An electron in an orthorhombic nanocrystal with 20 facets

In nm, the crystal is cut out by y ≤ 5, z ≤ 3, x + z ≤ 5, y + z ≤ 7 and x + y + z ≤ 8, with their images under all sign changes. Bound the lowest eigenvalue λ of the continuum −∇² with hard walls, and the confinement energy 38.1λ/m meV for an effective mass of m = 0.25 electron masses.

Bounds are rounded outwards (lower ones down, upper ones up). Gaps, percentages and energies in meV come from the printed bounds.

facet | copies | corners | area | distance from (0, 0, 0) | copies×area/distance
y = 5 | 2 | (−1, 5, −2), (−3, 5, 0), (−1, 5, 2), (1, 5, 2), (3, 5, 0), (1, 5, −2) | 16 | 5 | 32/5
z = 3 | 2 | (−2, −3, 3), (−1, −4, 3), (1, −4, 3), (2, −3, 3), (2, 3, 3), (1, 4, 3), (−1, 4, 3), (−2, 3, 3) | 30 | 3 | 20
x + z = 5 | 4 | (5, −3, 0), (5, 3, 0), (2, 3, 3), (2, −3, 3) | 18√2 | 5√2/2 | 144/5
y + z = 7 | 4 | (−1, 5, 2), (−1, 4, 3), (1, 4, 3), (1, 5, 2) | 2√2 | 7√2/2 | 16/7
x + y + z = 8 | 8 | (5, 3, 0), (3, 5, 0), (1, 5, 2), (1, 4, 3), (2, 3, 3) | 11√3/2 | 8√3/3 | 33/2

The volume is 160/3 + 60 + 120 + 56/3 + 352/3 = 1108/3, and a ball of that volume has a lower level (Faber–Krahn), so λ ≥ 0.4982. A trial state that is constant on scaled copies of the surface gives λ ≤ π²Σ(area/distance)/(3×volume) ≈ π²×73.986/(3×369.33), at most 0.6591.

The section at height z or −z has the area S = 92 − 20z for 0 ≤ z ≤ 2 and 108 − 32z + 2z² for 2 ≤ z ≤ 3. By Faber–Krahn in the plane it costs at least V = (2.4048255…)²π/S, so the lowest level of −f″ + Vf is a lower bound. With each slab's least V, integrate −f″ + Vf = 0.518f downwards from f(3) = 0:

down to z | largest S | V ≥ | −f′/f
2.8 | 34.08 | 0.533 | 5.00
2.6 | 38.32 | 0.474 | 2.50
2.4 | 42.72 | 0.425 | 1.65
2.2 | 47.28 | 0.384 | 1.22
2 | 52.00 | 0.349 | 0.953
1.8 | 56.00 | 0.324 | 0.768
1.6 | 60.00 | 0.302 | 0.628
1.4 | 64.00 | 0.283 | 0.516
1.2 | 68.00 | 0.267 | 0.422
1 | 72.00 | 0.252 | 0.340
0.8 | 76.00 | 0.239 | 0.265
0.6 | 80.00 | 0.227 | 0.197
0.4 | 84.00 | 0.216 | 0.131
0.2 | 88.00 | 0.206 | 0.066
0 | 92.00 | 0.197 | 0.0018

With no node and f still growing at the middle, λ ≥ 0.518. Among states even under x → −x, y → −y and z → −z, Liu's Crouzeix–Raviart bound (10082 faces) puts the first two levels above 0.548 and 1.26. Given the second, Lehmann–Goerisch turns each Ritz upper bound into a lower one, here with polynomials on 86 tetrahedra:

degree | functions | lower | upper | gap/upper | time
2 | 114 | 0.570 | 0.588 | 3.1% | 20 ms
3 | 383 | 0.57771 | 0.57847 | 0.13% | 50 ms
4 | 908 | 0.57800 | 0.57816 | 0.028% | 0.1 s
6 | 3070 | 0.578078 | 0.578101 | 0.0040% | 0.6 s

With 0.578078 ≤ λ ≤ 0.578101, the energy is 88.0990 to 88.1026 meV, of which Faber–Krahn proves 86% and the slices 90%. The lowest level that is odd under x → −x lies in [1.13162, 1.13206], by the same method, so it is 84.356 to 84.427 meV higher. The lowest level that is odd under y → −y lies in [0.90462, 0.90499], by the same method, so it is 49.761 to 49.822 meV higher. The lowest level that is odd under z → −z lies in [1.4785, 1.4796], by the same method, so it is 137.22 to 137.40 meV higher.